A two-dimensional donor in a lens-shaped cavity and an electric field

Hard parabolas keep an electron to r + z < 3 and r − z < 4, with H = −½∇² − 1/r − 0.2z, in effective atomic units. Enclose E, the lowest level that is odd in y, in the continuum (y, z) plane.

Bounds are rounded outwards (lower ones down, upper ones up), as are the least and greatest ratios before they are added. Gaps come from the printed numbers.

The cavity runs from z = −2 to 1.5, so the free atom gives E ≥ −2/9 − 0.3.

With ξ = r + z, η = r − z and ψ = y f(ξ)g(η), r(H − ε)ψ/ψ = α(ξ) + β(η) − 1, where
  αf = −ξf″ − 1.5f′ + (−0.05ξ² − ½εξ)f,
  βg = −ηg″ − 1.5g′ + (0.05η² − ½εη)g.
For positive f and g that vanish at the wall, min α + min β ≥ 1 proves E ≥ ε, and max α + max β ≤ 1 proves E ≤ ε, since (H − ε)ψ/ψ then has one sign (Barta). Put ξ = 3t in f and η = 4t in g, with derivatives in t from now on. When a quotient's numerator and denominator are expanded in t^j(1 − t)^(n − j), it is a weighted mean of the ratios of their coefficients.

At ε = 0.44:
  6αf = −2t f″ − 3f′ − (3.96t + 2.7t²)f, and a finite α needs f″(1) = −(3/2)f′(1),
  f = (1 − t)(36 − 7t − 2t² − 5t³ + 2t⁴) = 36 − 43t + 5t² − 3t³ + 7t⁴ − 2t⁵,
  α = (129 − 63.56t + 72.52t² − 83.18t³ + 25.2t⁴ + 5.58t⁵ − 5.4t⁶)/[6(36 − 7t − 2t² − 5t³ + 2t⁴)],
  with ratios 129/216 ≈ 0.5972, 710.44/1254 ≈ 0.5665, 1689.72/3018 ≈ 0.5599, 2151.3/3822 ≈ 0.5629, 1510.18/2670 ≈ 0.5656, 552.72/972 ≈ 0.5686, 80.16/144 ≈ 0.5567.
  βg = −0.25t g″ − 0.375g′ − (0.88t − 0.8t²)g, and a finite β needs g″(1) = −(3/2)g′(1),
  g = (1 − t)(14 − 3t − 7t² + 5t³ − t⁴) = 14 − 17t − 4t² + 12t³ − 6t⁴ + t⁵,
  β = (6.375 − 0.945t − 6.285t² + 10.635t³ − 10t⁴ + 4.88t⁵ − 0.8t⁶)/(14 − 3t − 7t² + 5t³ − t⁴),
  with ratios 6.375/14 ≈ 0.4554, 37.305/81 ≈ 0.4606, 84.615/188 ≈ 0.4501, 103.545/227 ≈ 0.4561, 70.37/152 ≈ 0.4630, 25.17/54 ≈ 0.4661, 3.86/8 ≈ 0.4825.
Since 0.556 + 0.450 > 1, E ≥ 0.44.

At ε = 0.49:
  6αf = −2t f″ − 3f′ − (4.41t + 2.7t²)f,
  f = (1 − t)(29 − 3t − 4t² − 4t³ + 2t⁴) = 29 − 32t − t² + 6t⁴ − 2t⁵,
  α = (96 − 21.89t + 40.93t² − 84.26t³ + 28.44t⁴ + 1.98t⁵ − 5.4t⁶)/[6(29 − 3t − 4t² − 4t³ + 2t⁴)],
  with ratios 96/174 ≈ 0.5517, 554.11/1026 ≈ 0.5401, 1371.48/2496 ≈ 0.5495, 1780.56/3180 ≈ 0.5599, 1242.34/2226 ≈ 0.5581, 436.35/810 ≈ 0.5387, 55.8/120 ≈ 0.4650.
  βg = −0.25t g″ − 0.375g′ − (0.98t − 0.8t²)g,
  g = (1 − t)(47 − 6t − 27t² + 17t³ − 3t⁴) = 47 − 53t − 21t² + 44t³ − 20t⁴ + 3t⁵,
  β = (19.875 + 0.065t − 25.895t² + 42.285t³ − 38.26t⁴ + 16.54t⁵ − 2.4t⁶)/(47 − 6t − 27t² + 17t³ − 3t⁴),
  with ratios 19.875/47 ≈ 0.4229, 119.315/276 ≈ 0.4323, 272.555/648 ≈ 0.4206, 336.855/789 ≈ 0.4269, 232/531 ≈ 0.4369, 82.87/189 ≈ 0.4385, 12.21/28 ≈ 0.4361.
Since 0.560 + 0.439 < 1, E ≤ 0.49.

Polynomials fitted to flatten α and β do better, and are checked exactly. Numerical solutions guide the fits and each ε. The ranges are taken at ε ≈ E, and gaps are relative to the rise 0.689 above the free level. Degree 2 gave no enclosure.
degree | range of α | range of β | lower | upper | relative gap | seconds
3 | 0.075 | 0.23 | 0.36 | 0.77 | 0.60 | 0.2
4 | 0.032 | 0.043 | 0.431 | 0.504 | 0.11 | 0.1
6 | 2.4e-4 | 9.9e-4 | 0.4665 | 0.4678 | 0.0019 | 0.1
8 | 4.1e-7 | 5.9e-6 | 0.4671929 | 0.4671990 | 8.9e-6 | 0.1
11 | 3.5e-10 | 5.1e-9 | 0.4671959378 | 0.4671959431 | 7.7e-9 | 0.2
α and β approach the separation constants 0.5590 and 0.4410 (uncertified).

Varying the limit on r + z:
limit on r + z | lower | upper
2.1 | 0.94223 | 0.94224
2.7 | 0.59055 | 0.59056
3 | 0.46719 | 0.46720
4.2 | 0.15274 | 0.15275